Torsional levels of 2,2,2-trifluoroethanol

Let φ be the C–C–O–H dihedral angle of 2,2,2-trifluoroethanol (SMILES OCC(F)(F)F). In cm⁻¹, on 2π-periodic functions,

H = −F d²/dφ² + V, F = 21, V = 482 − 170 cos φ + 289 cos 2φ + 234 cos 3φ + 39 cos 4φ + 12 cos 5φ.

V was fitted to MP2/def2-TZVP energies along a relaxed scan (rms error 5 cm⁻¹), and F to the inverse reduced moment of inertia; the rounded numbers define H. Let E₀ < E₁ < … be the levels whose states are even in φ. Bound the ground level E₀ and the spacings above it, and find what they prove about the shape of 2,2,2-trifluoroethanol. All claims are about this model, not about experiment.

Bounds, including derived ones, the tabulated min U and any figure marked "at least", are rounded outwards (lower ones down, upper ones up). Percentages come from the printed numbers.

Between 0° and 180°, V peaks at 0° (886.0) and 149° (764.7). The well at 63° has V = 0.22 and V″ = 2802.2, so its harmonic quantum is √(2·21·2802.2) = 343.06 and its harmonic ground level 171.75. The well at 180° has V = 734.00 and V″ = 456.00, so its harmonic quantum is √(2·21·456.00) = 138.39 and its harmonic ground level 803.20.

For any S(φ), Barta's inequality with exp S gives E₀ ≥ min U, where U = V − 21(S″ + S′²). A cosine series S makes U a polynomial in cos φ, whose minimum is checked by Sturm's theorem.

S = 2.9 cos φ − 1.53 cos 2φ gives U ≈ 295.4 + 77.3 cos φ + 248.8 cos 2φ + 47.6 cos 3φ + 137.3 cos 4φ + 12.0 cos 5φ, with the minima 99.1 at 59° and 104.1 at 122°.

S = 0.913 cos φ − 0.716 cos 2φ − 0.56 cos 3φ gives a U with the minima 141.6 at 53° and 141.8 at 83°.

S = 2.529 cos φ − 1.8705 cos 2φ − 0.116 cos 3φ − 0.163 cos 4φ gives a U with the minima 150.5 at 50°, 150.4 at 79° and 150.6 at 138°.

cosines in S | best min U found | distance to the upper bound 160.910682, relative to the zero-point energy 161 | time
1 | 0.2 | 99.8% | 60 ms
2 | 99.0 | 38% | 100 ms
3 | 141.5 | 12% | 100 ms
4 | 150.3 | 6.6% | 200 ms
6 | 157.6 | 2.1% | 300 ms
8 | 159.5 | 0.88% | 400 ms
12 | 160.54 | 0.23% | 0.96 s

Excited levels need another argument. Keep cos mφ for m ≤ M. Within the omitted waves H ≥ 21m², and only the first 5 of them couple back, so a finite matrix bounds every level from below. That floor passes E₃ only from m ≈ √(783.0/21) = 6.1. The upper ends are Ritz values, and the results after this table use M = 18. Rows that would repeat the one above are left out.

M | E₀ | E₃ | time
6 | [160.76, 161.31] | [779.2, 785.7] | 10 ms
8 | [160.88, 161.00] | [782.5, 783.8] | 10 ms
10 | [160.9103, 160.9124] | [782.968, 782.994] | 10 ms
12 | [160.910680, 160.910695] | [782.97283, 782.97311] | 10 ms
14 | [160.910681, 160.910683] | [782.972869, 782.972886] | 40 ms
16 | [160.910681, 160.910682] | [782.972870, 782.972871] | 10 ms

In this table Barta's bound with 4 cosines is passed at M = 6. The lowest harmonic level, 171.75, is too high by at least 10.

With E₁ in [454.6208, 454.6209], the spacing E₁ − E₀ is 293.71 to 293.72. The same truncation works in the other sector, where the bounds are subtracted before rounding. Among sin mφ, the lowest level is 0.16107 to 0.16108 above E₀. E₀ is about 603.8 below the lowest peak, at 149°.

Which levels belong to the well at 180°? A Ritz vector's residual, over the certified distance to the neighbouring levels, bounds the error in any probability (Davis–Kahan), here by 4×10⁻⁵. The weights from 149° to 180°, with its symmetric images, are:

level | energy | weight
E₀ | [160.910681, 160.910682] | ≤ 0.001
E₁ | [454.6208, 454.6209] | ≤ 0.001
E₂ | [681.9830, 681.9831] | [0.044, 0.045]
E₃ | [782.972870, 782.972871] | [0.601, 0.602]

So E₃ is the first of these levels to lie mostly in that range. But it is above the well's rim, 764.7, so it is not a separate conformer.

Gaps and ratios use the printed bounds unless stated. Intermediate decimals and uncertified values are each rounded from full precision.